A two-dimensional donor in a disc with a harmonic potential and a Robin wall: local-energy bounds

In effective atomic units, H = −½∇² − 1/r + 0.00125r² acts in the 2D continuum region r < 10, with ∂ψ/∂r = −0.25ψ at r = 10. States go as e^(imφ). Bound E, the second level with m = −2, from both sides. Levels are counted within that sector.

Bounds are rounded outwards (lower ones down, upper ones up). Gaps come from the printed numbers.

Put r = 10x and write the radial function as r² f(x). On 0 < x < 1,
  Hf = [−x f″ − 5f′ − (20 − 25x³)f]/(200x).
The boundary condition is f′(1) = −(9/2)f(1). Any such f with one simple node and a bounded local energy e = Hf/f is the second eigenfunction of H − e, with eigenvalue 0, so E lies between the extremes of e. The node is put at x = 4/7. For e to stay finite, f needs f′(0) = −4f(0) (the cusp) and f″(4/7) = −(35/4)f′(4/7).

The simplest choice is f = 22160 − 88640x + 122619x² − 69335x³ + 13034x⁴ = (4 − 7x)(5540 − 12465x + 8841x² − 1862x³). Then e = (75343 − 117236x + 175740x² − 311625x³ + 221025x⁴ − 46550x⁵)/(1108000 − 2493000x + 1768200x² − 372400x³), which is least at x = 1 and greatest near x = 0.77, so −0.306 ≤ E ≤ 0.182.

Degree 6 allows:
  f = (4 − 7x)(1204 − 2709x + 1293x² + 1354x³ − 1558x⁴ + 434x⁵) = 4816 − 19264x + 24135x² − 3635x³ − 15710x⁴ + 12642x⁵ − 3038x⁶,
  f′ = −19264 + 48270x − 10905x² − 62840x³ + 63210x⁴ − 18228x⁵,
  f″ = 48270 − 21810x − 188520x² + 252840x³ − 91140x⁴,
  200x·Hf = 95660x − 406365x² + 695820x³ − 736290x⁴ + 532815x⁵ − 30115x⁶ − 392750x⁷ + 316050x⁸ − 75950x⁹,
  e = (4783 − 11948x + 13882x² − 12521x³ + 4729x⁴ + 6770x⁵ − 7790x⁶ + 2170x⁷)/(48160 − 108360x + 51720x² + 54160x³ − 62320x⁴ + 17360x⁵).
Expand both polynomials in x^j(1 − x)^(7 − j):
j | numerator | denominator | ratio
0 | 4783 | 48160 | 0.0993
1 | 21533 | 228760 | 0.0941
2 | 42637 | 412920 | 0.1033
3 | 45074 | 372960 | 0.1209
4 | 21910 | 189920 | 0.1154
5 | 5874 | 58520 | 0.1004
6 | 1056 | 9960 | 0.1060
7 | 75 | 720 | 0.1042
The denominators are positive, so f has no other zero and e is a weighted mean of the ratios. Rows 1 and 3 prove 0.0941 ≤ E ≤ 0.1209. Subdivision sharpens that to 0.0980 ≤ E ≤ 0.1109, with e least near x = 0.11.

Degree 8 does better:
  f = (4 − 7x)(1196 − 2691x + 1203x² + 1400x³ − 987x⁴ − 766x⁵ + 901x⁶ − 238x⁷) = 4784 − 19136x + 23649x² − 2821x³ − 13748x⁴ + 3845x⁵ + 8966x⁶ − 7259x⁷ + 1666x⁸,
  f′ = −19136 + 47298x − 8463x² − 54992x³ + 19225x⁴ + 53796x⁵ − 50813x⁶ + 13328x⁷,
  f″ = 47298 − 16926x − 164976x² + 76900x³ + 268980x⁴ − 304878x⁵ + 93296x⁶,
  200x·Hf = 98932x − 413739x² + 615956x³ − 376465x⁴ − 23635x⁵ + 309098x⁶ − 358456x⁷ + 62805x⁸ + 224150x⁹ − 181475x¹⁰ + 41650x¹¹,
  e = (24733 − 60152x + 48723x² − 8851x³ − 21398x⁴ + 39828x⁵ − 19915x⁶ − 19150x⁷ + 22525x⁸ − 5950x⁹)/(239200 − 538200x + 240600x² + 280000x³ − 197400x⁴ − 153200x⁵ + 180200x⁶ − 47600x⁷).
Expand both polynomials in x^j(1 − x)^(9 − j):
j | numerator | denominator | ratio
0 | 24733 | 239200 | 0.10340
1 | 162445 | 1614600 | 0.10061
2 | 457895 | 4546200 | 0.10072
3 | 725526 | 6987400 | 0.10383
4 | 696525 | 6535200 | 0.10658
5 | 411096 | 3946000 | 0.10418
6 | 162762 | 1568000 | 0.10380
7 | 42643 | 394000 | 0.10823
8 | 6138 | 57000 | 0.10768
9 | 393 | 3600 | 0.10917
Rows 1 and 9 prove 0.10061 ≤ E ≤ 0.10917.

The next level in the sector is Δ ≈ 0.227 higher. Polynomials that share a numerical solution's node, near x = 0.5683, are fitted to flatten e about its energy. Checked exactly, they give:
degree | lower | upper | gap/Δ | seconds
6 | 0.1039 | 0.1076 | 0.016 | 0.01
8 | 0.10496 | 0.10548 | 0.0023 | 0.02
10 | 0.105209 | 0.105237 | 1.2e-4 | 0.03
12 | 0.10522294 | 0.10522393 | 4.4e-6 | 0.04
15 | 0.1052234135 | 0.1052234156 | 9.3e-9 | 0.1

At E ≈ 0.1052234 the eigenfunction's series begins 1 − 4x + 4.91x² − 0.670x³ − 2.03x⁴ − 1.01x⁵, and f/4784 begins 1 − 4x + 4.94x² − 0.590x³ − 2.87x⁴ + 0.804x⁵. The printed f of degree 8 has ⟨r⟩ ≈ 6.491, against 6.501 for the eigenfunction (both uncertified). Its bounds are 0.038 Δ apart, while its mean energy is only 1.1e-5 Δ below E (from unrounded values). With the node held at 4/7, the fit of degree 15 gives only 0.1014 ≤ E ≤ 0.1076, a gap of 0.027 Δ.

Local-energy bounds on the same level as the outer wall moves:
outer wall's r | lower | upper
7 | 0.23335 | 0.23336
9 | 0.12613 | 0.12614
10 | 0.10522 | 0.10523
13 | 0.09420 | 0.09421